Local energies for atoms coupled to cavities on a graph of six sites and nine bonds

The bonds ⟨ij⟩ are 1–2, 1–3, 2–3, 2–4, 2–5, 2–6, 3–4, 3–5, 3–6. N bosonic excitations hop by −Σ t(bᵢ†bⱼ + bⱼ†bᵢ). On sites 1, 4, 5 and 6 a two-level atom holds at most one, at energy δ, and elsewhere a cavity holds any number, at energy 0. Enclose the lowest eigenvalue E₀ for
  (a) N = 6; t = 1; δ = −2
  (b) N = 6; t = 1; δ = 1

Bounds are rounded outwards (lower ones down, upper ones up). Percentages come from the rounded numbers as printed.

(a) Use the symmetric wavefunction ψ of the N positions, labelled by the sites' occupations. A hop from a site with n bosons then carries a factor n. No off-diagonal element is positive, so by Perron–Frobenius some ground state is nonnegative and has every symmetry. Up to the site permutations (1 4 5 6), (1 4) and (2 3), the amplitudes (with their weights) are ψ₁ on 150000 (48), ψ₂ on 141000 (240), ψ₃ on 140100 (360), ψ₄ on 132000 (480), ψ₅ on 131100 (1440), ψ₆ on 130110 (960), ψ₇ on 122100 (1080), ψ₈ on 121110 (2880), ψ₉ on 120111 (720), ψ₁₀ on 111111 (720), ψ₁₁ on 060000 (2), ψ₁₂ on 051000 (12), ψ₁₃ on 042000 (30), ψ₁₄ on 033000 (20). The weight w counts the configurations that share an amplitude, times N!/Π nᵢ!. H is symmetric for the squared norm Σ wψ², and ⟨H⟩ = Σ wψ(Hψ)/Σ wψ². On the amplitudes, H acts as
  (Hψ)₁ = −2ψ₁ − 5ψ₂ − 15ψ₃ − ψ₁₁ − ψ₁₂
  (Hψ)₂ = −ψ₁ − 2ψ₂ − 3ψ₃ − 4ψ₄ − 12ψ₅ − ψ₁₂ − ψ₁₃
  (Hψ)₃ = −2ψ₁ − 2ψ₂ − 4ψ₃ − 4ψ₅ − 8ψ₆
  (Hψ)₄ = −2ψ₂ − 5ψ₄ − 6ψ₅ − 9ψ₇ − ψ₁₃ − ψ₁₄
  (Hψ)₅ = −2ψ₂ − ψ₃ − 2ψ₄ − 4ψ₅ − 2ψ₆ − 3ψ₇ − 6ψ₈
  (Hψ)₆ = −3ψ₃ − 3ψ₅ − 6ψ₆ − 3ψ₈ − 3ψ₉
  (Hψ)₇ = −4ψ₄ − 4ψ₅ − 4ψ₇ − 8ψ₈
  (Hψ)₈ = −3ψ₅ − ψ₆ − 3ψ₇ − 8ψ₈ − ψ₉ − 2ψ₁₀
  (Hψ)₉ = −4ψ₆ − 4ψ₈ − 8ψ₉ − 2ψ₁₀
  (Hψ)₁₀ = −8ψ₈ − 2ψ₉ − 8ψ₁₀
  (Hψ)₁₁ = −24ψ₁ − 6ψ₁₂
  (Hψ)₁₂ = −4ψ₁ − 20ψ₂ − ψ₁₁ − 5ψ₁₃
  (Hψ)₁₃ = −8ψ₂ − 16ψ₄ − 2ψ₁₂ − 4ψ₁₄
  (Hψ)₁₄ = −24ψ₄ − 6ψ₁₃
The row sums are −24, −24, −20, −24, −20, −18, −20, −18, −18, −18, −30, −30, −30, −30, so E₀ ≥ −30 (Gershgorin).

For any positive ψ, the lowest level is a weighted average of the entry-by-entry ratios Hψ/ψ, as the overlap of ψ with that nonnegative ground state shows. So the least ratio is a lower bound (Barta), while ⟨H⟩ is an upper bound. ψ = (3, 3, 2, 3, 2, 2, 2, 2, 2, 2, 5, 5, 5, 5) gives Hψ = (−61, −61, −44, −61, −44, −36, −44, −36, −36, −36, −102, −102, −102, −102), with ratios of about −20.33, −20.33, −22, −20.33, −22, −18, −22, −18, −18, −18, −20.4, −20.4, −20.4, −20.4. The least gives E₀ ≥ −22, and ⟨H⟩ = (−8784 − 43920 − 31680 − 87840 − 126720 − 69120 − 95040 − 207360 − 51840 − 51840 − 1020 − 6120 − 15300 − 10200)/(432 + 2160 + 1440 + 4320 + 5760 + 3840 + 4320 + 11520 + 2880 + 2880 + 50 + 300 + 750 + 500) ≤ −19.6049.

ψ = (11, 11, 7, 11, 7, 5, 7, 5, 4, 4, 19, 19, 19, 19) gives Hψ = (−220, −220, −140, −220, −140, −99, −140, −99, −80, −80, −378, −378, −378, −378), with ratios of about −20, −20, −20, −20, −20, −19.8, −20, −19.8, −20, −20, −19.89, −19.89, −19.89, −19.89. The least gives E₀ ≥ −20, and ⟨H⟩ = (−116160 − 580800 − 352800 − 1161600 − 1411200 − 475200 − 1058400 − 1425600 − 230400 − 230400 − 14364 − 86184 − 215460 − 143640)/(5808 + 29040 + 17640 + 58080 + 70560 + 24000 + 52920 + 72000 + 11520 + 11520 + 722 + 4332 + 10830 + 7220) ≤ −19.9424.

Hence −20 ≤ E₀ ≤ −19.9424, a gap of 0.48% of the trial energy's depth below the best unsymmetrized configuration (at −8). Numerically (uncertified) E₀ ≈ −19.9431, so the lower bound has 99% of the slack.

(b) Now
  (Hψ)₁ = ψ₁ − 5ψ₂ − 15ψ₃ − ψ₁₁ − ψ₁₂
  (Hψ)₂ = −ψ₁ + ψ₂ − 3ψ₃ − 4ψ₄ − 12ψ₅ − ψ₁₂ − ψ₁₃
  (Hψ)₃ = −2ψ₁ − 2ψ₂ + 2ψ₃ − 4ψ₅ − 8ψ₆
  (Hψ)₄ = −2ψ₂ − 2ψ₄ − 6ψ₅ − 9ψ₇ − ψ₁₃ − ψ₁₄
  (Hψ)₅ = −2ψ₂ − ψ₃ − 2ψ₄ + 2ψ₅ − 2ψ₆ − 3ψ₇ − 6ψ₈
  (Hψ)₆ = −3ψ₃ − 3ψ₅ + 3ψ₆ − 3ψ₈ − 3ψ₉
  (Hψ)₇ = −4ψ₄ − 4ψ₅ + 2ψ₇ − 8ψ₈
  (Hψ)₈ = −3ψ₅ − ψ₆ − 3ψ₇ + ψ₈ − ψ₉ − 2ψ₁₀
  (Hψ)₉ = −4ψ₆ − 4ψ₈ + 4ψ₉ − 2ψ₁₀
  (Hψ)₁₀ = −8ψ₈ − 2ψ₉ + 4ψ₁₀
  (Hψ)₁₁ = −24ψ₁ − 6ψ₁₂
  (Hψ)₁₂ = −4ψ₁ − 20ψ₂ − ψ₁₁ − 5ψ₁₃
  (Hψ)₁₃ = −8ψ₂ − 16ψ₄ − 2ψ₁₂ − 4ψ₁₄
  (Hψ)₁₄ = −24ψ₄ − 6ψ₁₃
The row sums are −21, −21, −14, −21, −14, −9, −14, −9, −6, −6, −30, −30, −30, −30, so E₀ ≥ −30.

ψ = (2, 2, 1, 2, 1, 1, 1, 1, 1, 1, 4, 4, 4, 4) gives Hψ = (−31, −31, −18, −31, −18, −9, −18, −9, −6, −6, −72, −72, −72, −72), with ratios −15.5, −15.5, −18, −15.5, −18, −9, −18, −9, −6, −6, −18, −18, −18, −18. The least gives E₀ ≥ −18, and ⟨H⟩ = (−2976 − 14880 − 6480 − 29760 − 25920 − 8640 − 19440 − 25920 − 4320 − 4320 − 576 − 3456 − 8640 − 5760)/(192 + 960 + 360 + 1920 + 1440 + 960 + 1080 + 2880 + 720 + 720 + 32 + 192 + 480 + 320) = −5034/383 ≤ −13.1436.

ψ = (5, 5, 2, 5, 2, 1, 2, 1, 1, 1, 12, 12, 12, 12) gives Hψ = (−74, −74, −32, −74, −32, −15, −32, −15, −6, −6, −192, −192, −192, −192), with ratios −14.8, −14.8, −16, −14.8, −16, −15, −16, −15, −6, −6, −16, −16, −16, −16. The least gives E₀ ≥ −16, and ⟨H⟩ = (−17760 − 88800 − 23040 − 177600 − 92160 − 14400 − 69120 − 43200 − 4320 − 4320 − 4608 − 27648 − 69120 − 46080)/(1200 + 6000 + 1440 + 12000 + 5760 + 960 + 4320 + 2880 + 720 + 720 + 288 + 1728 + 4320 + 2880) = −7106/471 ≤ −15.0870.

Hence −16 ≤ E₀ ≤ −15.0870, a gap of 6.1% of the trial energy's depth below the best unsymmetrized configuration (at 0). Numerically E₀ ≈ −15.2798, so the lower bound has 79% of the slack.